Ground state of 27 particles with the Riesz repulsion 1/r² on a ring torus

27 identical classical particles lie on the torus (ρ − 3)² + z² = 1 (ρ is the distance from the z axis). Each of the 351 pairs adds v = 1/r², with r the straight-line distance. Enclose the lowest energy E₀ over all configurations.

Bounds are rounded outwards (lower ones down, upper ones up). Gaps come from the printed bounds, and shares of the gap are rounded so that they add up.

The tangent in r² at r = 5.76 gives v ≥ 0.060281 − 0.00090847r² (rounded outwards). All points lie in a ball of squared radius 16, so Σ_pairs r² ≤ 11664, and E₀ ≥ 10.5. A regular 27-gon at ρ = 4 has the distances 0.929, 1.845, 2.736, 3.59, 4.396, 5.142, 5.819, 6.417, 6.928, 7.346, 7.664, 7.878, 7.986. Unrounded, they give v = 1.159, 0.2938, 0.1336, 0.07757, 0.05175, 0.03782, 0.02953, 0.02428, 0.02083, 0.01853, 0.01703, 0.01611, 0.01568, so E₀ ≤ 51.2.

The best of 600 numerical descents (point group Cs), with its particles grouped by place on the meridian, and with distances and energies from the unrounded positions:
particles | ρ | z | azimuths φ (°) | nearest r | Σv within
7 | 2.82 to 3.09 | 0.98 to 1 | 0 52 104 163 209 255 300 | 1.69 to 1.8 | 1.6323
7 | 3.83 to 3.99 | 0.14 to 0.56 | 26 78 132 187 232 276 332 | 1.71 to 1.74 | 0.9219
5 | 3.88 to 3.95 | −0.48 to −0.3 | 52 105 157 307 358 | 1.69 to 1.73 | 0.4568
2 | 3.511 | −0.859 | 213 251 | 1.726 | 0.1896
6 | 2.77 to 3.07 | −1 to −0.97 | 24 80 130 178 285 333 | 1.71 to 1.74 | 1.1932
Pairs between rows add 5.0516 (1 with 2), 3.0584 (1 with 3), 1.1912 (1 with 4), 3.3138 (1 with 5), 3.1976 (2 with 3), 1.5079 (2 with 4), 3.6745 (2 with 5), 0.3548 (3 with 4), 3.4224 (3 with 5), 0.9232 (4 with 5). The total, verified and rounded up, gives E₀ ≤ 30.090.

Let K(x, x′) = Σ_m K_m(s, s′) cos m(φ − φ′), s being the place on the meridian. If each K_m is a positive semidefinite form in a few functions of s, then Σ_ij K, with i = j included, is a sum of squares. Subtracting it and sharing the one-body terms among the pairs gives E₀ ≥ 351 min [v − 2K(x, x′) + W(x) + W(x′)] with W = −K(x, x)/26. With functions adapted to the trial configuration above, a semidefinite program picks K at sampled positions, and the minimum is then bounded rigorously on small cells that cover all positions. Its dual, the relaxed optimum, is a pair distribution that no configuration need have. The table gives its (uncertified) particle count and mean z in zones cut midway between the rows above, omitting zones with under 0.01 and merging neighbours whose means nearly coincide. Gaps are relative to 27a|v′(a)| = 18.0, with a = 1.73 the median nearest distance.
functions for m = 0, 1, … | relaxed optimum | lower bound | gap | seconds
4 3 1 1 1 | 1.32 at 0.92, 11.79 at 0.68, 13.61 at −0.68, 0.28 at −0.94 | 22.85 | 40% | 7.8
4 3 3 3 2 1 1 | 3.37 at 0.94, 9.99 at 0.68, 11.03 at −0.68, 2.61 at −0.94 | 27.13 | 16% | 8.3
6 5 5 5 4 3 2 2 1 1 | 7.47 at 0.96, 6.68 at 0.23, 4.77 at −0.24, 2.39 at −0.91, 5.69 at −0.97 | 29.633 | 2.5% | 8.5
8 7 7 7 7 6 5 5 4 3 2 2 1 1 | 7.03 at 1, 7.18 at 0.28, 5.59 at −0.34, 0.27 at −0.81, 6.93 at −1 | 29.993 | 0.54% | 13
11 9 9 9 9 9 9 7 7 5 5 4 4 3 2 2 1 1 | 6.72 at 1, 6.86 at 0.39, 6.66 at −0.4, 0.05 at −0.77, 6.71 at −1 | 30.004 | 0.48% | 30

A harmonic costs nothing on a thin ring where its own sum vanishes. On the trial's first row of 7, the unrounded angles give Σ_ij cos m(φ − φ′) = 0.12, 0.22, 0.07, 0.53, 0.2, 4.46, 33.97, 3.27, 7.68, 0.31, 3.39, 0.28, 11.38, 11.83 for m = 1 to 14. Of the best kernel's gap of 0.086 (with shares from unrounded values), 29% is the trial's Σ_ij K, led by m = 4 (6%), m = 3 (5%), m = 2 (5%) and m = 1 (4%). Passing from sampled positions to whole cells loses 23%, and the rest is pairs above the minimum.

In all, 30.004 ≤ E₀ ≤ 30.090, a gap of 0.48% against the tangent's 109%.